Do the charges −1, −1.05 and 1.1 bind at masses 1, 1/2 and ∞?

In the 3D continuum (ħ = 1), three particles with masses 1, 1/2 and ∞ and charges −1, −1.05 and 1.1 have
H = p₁²/2 + p₂² + 1.05/r₁₂ − 1.1/r₁₃ − 1.155/r₂₃.
E is the bottom of the spectrum, with particle 3 fixed.

Final and intermediate bounds are rounded outwards (lower ones down, upper ones up), with their coefficients rounded in the safe direction. Percentages come from the printed numbers.

1. The threshold. The atom 13 has reduced mass 1 and energy −0.605 and the atom 23 has reduced mass 1/2 and energy −0.33350625, so binding means E < −0.605. Far away, particle 2 feels −0.105/r, which guarantees some binding but not how much.

2. One exponential. Any state's mean energy bounds E from above. Put r₁₂ = x + y, r₁₃ = x + z, r₂₃ = y + z, with volume r₁₂r₁₃r₂₃ dx dy dz. For the weight exp(−αx − βy − γz), let Π = αβγ. In units of 1/Π³, the overlap (the integral of 1) is 2(α + β + γ)(αβ + αγ + βγ) − 4Π, and the integral of 1/r₁₂ is 2α²β² + (α + β + γ)Π. By parts, ψ = e^(−F) has ⟨p²⟩ = ⟨∇²F⟩/2. Between two exponentials with exponents a, b and a′, b′ at a particle, its p² gives (a + b)(a′ + b′) − (ab′ + a′b)(1 − cos θ), with θ the angle there, and the integral of 1 − cos θ₁ is 4α²(β + γ). Take ψ = exp(−6r₁₃ − r₂₃/2).
ψ² has (α, β, γ) = (12, 1, 13), Π = 156 and overlap 2·26·181 − 4·156 = 8788. 1/r₁₂ gives 2·12² + 4056 = 4344, 1/r₁₃ gives 2·156² + 4056 = 52728 and 1/r₂₃ gives 2·13² + 4056 = 4394.
Then p₁² gives 6·52728 = 316368 and p₂² gives (1/2)·4394 = 2197. The kinetic energy is (1/2)·316368 + 2197 = 160381 and the net attraction is −1.05·4344 + 1.1·52728 + 1.155·4394 = 58514.67.
Multiplying the exponents by λ gives ⟨H⟩ ≤ 18.25λ² − 6.6584λ. At λ ≈ 0.1824, E ≤ −6.6584²/(4·18.25) ≤ −0.6073. That is 0.38% below −0.605.

3. Two exponentials. Take ψ = φ + χ/2, with φ = exp(−11r₁₃ − r₂₃) and χ = exp(2r₁₂ − 7r₁₃ − 7r₂₃).
φ² has (α, β, γ) = (22, 2, 24), Π = 1056 and overlap 2·48·620 − 4·1056 = 55296. 1/r₁₂ gives 2·44² + 50688 = 54560, 1/r₁₃ gives 2·528² + 50688 = 608256 and 1/r₂₃ gives 2·48² + 50688 = 55296.
Then p₁² gives 11·608256 = 6690816 and p₂² gives 55296. The kinetic energy is (1/2)·6690816 + 55296 = 3400704 and the net attraction is −1.05·54560 + 1.1·608256 + 1.155·55296 = 675660.48.
φχ has (α, β, γ) = (16, 6, 26), Π = 2496 and overlap 2·48·668 − 4·2496 = 54144. 1/r₁₂ gives 2·96² + 119808 = 138240, 1/r₁₃ gives 2·416² + 119808 = 465920 and 1/r₂₃ gives 2·156² + 119808 = 168480. The three 1 − cos θ give 32768, 6048 and 59488.
Then p₁² gives 55·54144 + 22·32768 = 3698816 and p₂² gives 5·54144 + 2·6048 = 282816. The kinetic energy is (1/2)·3698816 + 282816 = 2132224 and the net attraction is −1.05·138240 + 1.1·465920 + 1.155·168480 = 561954.4.
χ² has (α, β, γ) = (10, 10, 28), Π = 2800 and overlap 2·48·660 − 4·2800 = 52160. 1/r₁₂ gives 2·100² + 134400 = 154400, 1/r₁₃ gives 2·280² + 134400 = 291200 and 1/r₂₃ gives 2·280² + 134400 = 291200.
Then p₁² gives −2·154400 + 7·291200 = 1729600 and p₂² gives −2·154400 + 7·291200 = 1729600. The kinetic energy is (1/2)·1729600 + 1729600 = 2594400 and the net attraction is −1.05·154400 + 1.1·291200 + 1.155·291200 = 494536.
Relative to φ², the other two have the weights (11/26)³ ≈ 0.07572827 and (1/4)·(66/175)³ ≈ 0.01341089. The sums are about 60095.74 for the norm, 3596967 for the kinetic energy and 724848.5 for the attraction.
Multiplying the exponents by λ gives ⟨H⟩ ≤ 59.854λ² − 12.061λ. At λ ≈ 0.1008, E ≤ −12.061²/(4·59.854) ≤ −0.6075.

4. Bazley's lower bound. Without 1.05/r₁₂ the ground state is exp(−1.1r₁₃ − 0.5775r₂₃), at −0.605 − 0.33350625 = −0.93850625, and the next level is 0.2501296875 higher. The bare ground state has ⟨r₁₂⟩ = 3/2.2 + 3/1.155 − (3·1.1² + 7·1.1·0.5775 + 3·0.5775²)/(2·1.6775³) ≤ 3.000, so by Cauchy–Schwarz 1.05/r₁₂ is at least 1.05/3.000 times its projector. That lifts this one state and leaves the next level where it is.
E ≥ −0.93850625 + min(1.05/3.000, 0.2501296875) ≥ −0.6884.

Result: −0.6884 ≤ E ≤ −0.6075. The system is bound by at least 0.6075 − 0.605 = 0.0025, or about 0.41% of the atom's binding energy. A large basis gives −0.6091 (uncertified), so the proof finds about 61% of the binding.
Step 3's state has ⟨1/r₁₂⟩ ≤ 0.113, ⟨1/r₁₃⟩ ≈ 1.09 and ⟨1/r₂₃⟩ ≈ 0.121. So it stays below −0.605 while the coefficient of 1/r₁₂ is under 1.05 + 0.0025/0.113 ≥ 1.072.

Second case. Three particles with masses 1, 1/2 and ∞ and charges −1, −1.1 and 1.1 have
H = p₁²/2 + p₂² + 1.1/r₁₂ − 1.1/r₁₃ − 1.21/r₂₃.

1. The threshold. The atom 13 has reduced mass 1 and energy −0.605 and the atom 23 has reduced mass 1/2 and energy −0.366025, so binding means E < −0.605. Far away, particle 2 feels −0.11/r, which guarantees some binding but not how much.

2. One exponential. Take ψ = exp(−6r₁₃ − r₂₃/2).
ψ² has (α, β, γ) = (12, 1, 13), Π = 156 and overlap 2·26·181 − 4·156 = 8788. 1/r₁₂ gives 2·12² + 4056 = 4344, 1/r₁₃ gives 2·156² + 4056 = 52728 and 1/r₂₃ gives 2·13² + 4056 = 4394.
Then p₁² gives 6·52728 = 316368 and p₂² gives (1/2)·4394 = 2197. The kinetic energy is (1/2)·316368 + 2197 = 160381 and the net attraction is −1.1·4344 + 1.1·52728 + 1.21·4394 = 58539.14.
Multiplying the exponents by λ gives ⟨H⟩ ≤ 18.25λ² − 6.6612λ. At λ ≈ 0.1825, E ≤ −6.6612²/(4·18.25) ≤ −0.6078. That is 0.46% below −0.605.

3. Two exponentials. Take ψ = φ + χ/2, with φ = exp(−10r₁₃ − r₂₃) and χ = exp(2r₁₂ − 7r₁₃ − 7r₂₃).
φ² has (α, β, γ) = (20, 2, 22), Π = 880 and overlap 2·44·524 − 4·880 = 42592. 1/r₁₂ gives 2·40² + 38720 = 41920, 1/r₁₃ gives 2·440² + 38720 = 425920 and 1/r₂₃ gives 2·44² + 38720 = 42592.
Then p₁² gives 10·425920 = 4259200 and p₂² gives 42592. The kinetic energy is (1/2)·4259200 + 42592 = 2172192 and the net attraction is −1.1·41920 + 1.1·425920 + 1.21·42592 = 473936.32.
φχ has (α, β, γ) = (15, 6, 25), Π = 2250 and overlap 2·46·615 − 4·2250 = 47580. 1/r₁₂ gives 2·90² + 103500 = 119700, 1/r₁₃ gives 2·375² + 103500 = 384750 and 1/r₂₃ gives 2·150² + 103500 = 148500. The three 1 − cos θ give 27900, 5760 and 52500.
Then p₁² gives 50·47580 + 20·27900 = 2937000 and p₂² gives 5·47580 + 2·5760 = 249420. The kinetic energy is (1/2)·2937000 + 249420 = 1717920 and the net attraction is −1.1·119700 + 1.1·384750 + 1.21·148500 = 471240.
χ² has (α, β, γ) = (10, 10, 28), Π = 2800 and overlap 2·48·660 − 4·2800 = 52160. 1/r₁₂ gives 2·100² + 134400 = 154400, 1/r₁₃ gives 2·280² + 134400 = 291200 and 1/r₂₃ gives 2·280² + 134400 = 291200.
Then p₁² gives −2·154400 + 7·291200 = 1729600 and p₂² gives −2·154400 + 7·291200 = 1729600. The kinetic energy is (1/2)·1729600 + 1729600 = 2594400 and the net attraction is −1.1·154400 + 1.1·291200 + 1.21·291200 = 502832.
Relative to φ², the other two have the weights (88/225)³ ≈ 0.05982745 and (1/4)·(11/35)³ ≈ 0.007760933. The sums are about 45843.4 for the norm, 2295110 for the kinetic energy and 506032 for the attraction.
Multiplying the exponents by λ gives ⟨H⟩ ≤ 50.065λ² − 11.038λ. At λ ≈ 0.1102, E ≤ −11.038²/(4·50.065) ≤ −0.6083.

4. Bazley's lower bound. Without 1.1/r₁₂ the ground state is exp(−1.1r₁₃ − 0.605r₂₃), at −0.605 − 0.366025 = −0.971025, and the next level is 0.27451875 higher. The bare ground state has ⟨r₁₂⟩ = 3/2.2 + 3/1.21 − (3·1.1² + 7·1.1·0.605 + 3·0.605²)/(2·1.705³) ≤ 2.897, so by Cauchy–Schwarz 1.1/r₁₂ is at least 1.1/2.897 times its projector.
E ≥ −0.971025 + min(1.1/2.897, 0.27451875) ≥ −0.6966.

Result: −0.6966 ≤ E ≤ −0.6083. The system is bound by at least 0.6083 − 0.605 = 0.0033, or about 0.55% of the atom's binding energy. A large basis gives −0.6099 (uncertified), so the proof finds about 67% of the binding.
Step 3's state has ⟨1/r₁₂⟩ ≤ 0.121, ⟨1/r₁₃⟩ ≈ 1.08 and ⟨1/r₂₃⟩ ≈ 0.129. So it stays below −0.605 while the coefficient of 1/r₁₂ is under 1.1 + 0.0033/0.121 ≥ 1.127.